A relativistic kinetic energy with a quartic potential in three dimensions

(a) A particle in three dimensions has H = √(p² + M²) + V with M = 1 and V = r⁴/2 + 4r³ + r (ħ = c = 1). Enclose its lowest energy E₀.
(b) As in (a), with V = 4r⁴ + 4r³ + r.
(c) As in (a), with V = 9r⁴ + 4r³ + r.

Bounds are rounded outwards (lower ones down, upper ones up), and Kato's constant is rounded down. Gaps and percentages come from the rounded numbers as printed.

(a) As e^(−t|p|) preserves positivity, Barta's |p| ≥ (|p|φ)/φ holds for φ > 0. On the Poisson kernel b(b² + r²)^(−2), and on its integral over b, |p| acts as −∂/∂b. By Cauchy–Schwarz, √(p² + M²) ≥ k|p| + M√(1 − k²) for 0 ≤ k ≤ 1.

Kato's inequality has the constant 2/π > 5/8 here, so |p| ≥ (5/8)/r. With k = 4/5 and U = V + (4/5)((5/8)/r),
  r(U − 15/8) = r⁵/2 + 4r⁴ + r² − 15r/8 + 1/2 = (r − 2/5)²(r³/2 + 22r²/5 + 86r/25 + 381/125) + 13r/1000 + 77/6250 ≥ 0
so E₀ ≥ 15/8 + 3/5 = 99/40 > 2.47.

φ = (1/4 + r²)^(−1) gives |p| ≥ 1/(1/4 + r²). With k = 12/13 and U = V + (12/13)(1/(1/4 + r²)),
  (4r² + 1)(U − 73/26) = 2r⁶ + 16r⁵ + r⁴/2 + 8r³ − 146r²/13 + r + 23/26 = (r − 1/2)²(2r⁴ + 176r³/13 + 176r²/13 + 236r/13 + 46/13) + 58r⁵/13 ≥ 0
so E₀ ≥ 73/26 + 5/13 = 83/26 > 3.19.

φ = (9/16 + r²)^(−2) gives |p| ≥ (9/4 − 4r²/3)/(9/16 + r²). With k = 12/13 and U = V + (12/13)((9/4 − 4r²/3)/(9/16 + r²)),
  (16r² + 9)(U − 16/5) = 8r⁶ + 64r⁵ + 9r⁴/2 + 52r³ − 4608r²/65 + 9r + 288/65 = (r − 1/2)²(8r⁴ + 72r³ + 4752r²/65 + 6948r/65 + 1152/65) + 181r⁴/130 + 14r³/65 ≥ 0
so E₀ ≥ 16/5 + 5/13 = 233/65 > 3.58.

Upper bound. The state ψ = e^(−a²r²/2) has ⟨H⟩ ≤ √(3a²/2 + 1) + 15/(8a⁴) + 16/(√π·a³) + 2/(√π·a), by concavity of the root. That is least near a = 2.37, and a = 5/2 gives E₀ ≤ √166/4 + 6/125 + 128/(125√π) + 4/(5√π) < 4.30.

So 3.58 ≤ E₀ ≤ 4.30, a gap of 23% of the height above M + min V (3.10). Numerically (uncertified) E₀ ≈ 4.098. On the same scale the lower bounds 2.47, 3.19 and 3.58 miss it by 53%, 29% and 17%, and the upper by 6.5%.

(b) Kato's inequality has the constant 2/π > 5/8 here, so |p| ≥ (5/8)/r. With k = 4/5 and U = V + (4/5)((5/8)/r),
  r(U − 79/40) = 4r⁵ + 4r⁴ + r² − 79r/40 + 1/2 = (r − 3/8)²(4r³ + 7r² + 75r/16 + 113/32) + 73r/5120 + 7/2048 ≥ 0
so E₀ ≥ 79/40 + 3/5 = 103/40 > 2.57.

φ = (1/4 + r²)^(−1) gives |p| ≥ 1/(1/4 + r²). With k = 12/13 and U = V + (12/13)(1/(1/4 + r²)),
  (4r² + 1)(U − 3) = 16r⁶ + 16r⁵ + 4r⁴ + 8r³ − 12r² + r + 9/13 = r(r − 5/12)²(16r³ + 88r²/3 + 77r/3 + 656/27) + (4913/1296)(r − 368/867)² + 1505/161109 ≥ 0
so E₀ ≥ 3 + 5/13 = 44/13 > 3.38.

φ = (9/25 + r²)^(−2) gives |p| ≥ (9/5 − 5r²/3)/(9/25 + r²). With k = 12/13 and U = V + (12/13)((9/5 − 5r²/3)/(9/25 + r²)),
  (25r² + 9)(U − 10/3) = 100r⁶ + 100r⁵ + 36r⁴ + 61r³ − 4750r²/39 + 9r + 150/13 = (r − 1/2)²(100r⁴ + 200r³ + 632r²/3 + 2868r/13 + 600/13) + r⁴/3 + 41r³/39 ≥ 0
so E₀ ≥ 10/3 + 5/13 = 145/39 > 3.71.

Upper bound. The state ψ = e^(−a²r²/2) has ⟨H⟩ ≤ √(3a²/2 + 1) + 15/a⁴ + 16/(√π·a³) + 2/(√π·a), by concavity of the root. That is least near a = 2.65, and a = 5/2 gives E₀ ≤ √166/4 + 48/125 + 128/(125√π) + 4/(5√π) < 4.64.

So 3.71 ≤ E₀ ≤ 4.64, a gap of 27% of the height above M + min V (3.40). Numerically (uncertified) E₀ ≈ 4.395. On the same scale the lower bounds 2.57, 3.38 and 3.71 miss it by 54%, 30% and 20%, and the upper by 7.2%.

(c) Kato's inequality has the constant 2/π > 5/8 here, so |p| ≥ (5/8)/r. With k = 4/5 and U = V + (4/5)((5/8)/r),
  r(U − 2) = 9r⁵ + 4r⁴ + r² − 2r + 1/2 = (r − 1/3)²(9r³ + 10r² + 17r/3 + 61/18) + (5/18)(r − 2/3)² ≥ 0
so E₀ ≥ 2 + 3/5 = 13/5 = 2.6.

φ = (4/25 + r²)^(−1) gives |p| ≥ (4/5)/(4/25 + r²). With k = 12/13 and U = V + (12/13)((4/5)/(4/25 + r²)),
  (25r² + 4)(U − 79/25) = 225r⁶ + 100r⁵ + 36r⁴ + 41r³ − 79r² + 4r + 1892/325 = (r − 2/5)²(225r⁴ + 280r³ + 224r² + 877r/5 + 237/25) + 16(r − 103/200)² + 1987/32500 ≥ 0
so E₀ ≥ 79/25 + 5/13 = 1152/325 > 3.54.

φ = (4/9 + r²)^(−2) gives |p| ≥ (2 − 3r²/2)/(4/9 + r²). With k = 12/13 and U = V + (12/13)((2 − 3r²/2)/(4/9 + r²)),
  (9r² + 4)(U − 71/20) = 81r⁶ + 36r⁵ + 36r⁴ + 25r³ − 11547r²/260 + 4r + 157/65 = (r − 2/5)²(81r⁴ + 504r³/5 + 2592r²/25 + 11477r/125 + 67941/6500) + 2(r − 3/5)² + 2901r/40625 + 934/40625 ≥ 0
so E₀ ≥ 71/20 + 5/13 = 1023/260 > 3.93.

Upper bound. The state ψ = e^(−a²r²/2) has ⟨H⟩ ≤ √(3a²/2 + 1) + 135/(4a⁴) + 16/(√π·a³) + 2/(√π·a), by concavity of the root. That is least near a = 2.90, and a = 3 gives E₀ ≤ √58/2 + 5/12 + 16/(27√π) + 2/(3√π) < 4.94.

So 3.93 ≤ E₀ ≤ 4.94, a gap of 27% of the height above M + min V (3.68). Numerically (uncertified) E₀ ≈ 4.682. On the same scale the lower bounds 2.60, 3.54 and 3.93 miss it by 57%, 31% and 20%, and the upper by 7.0%.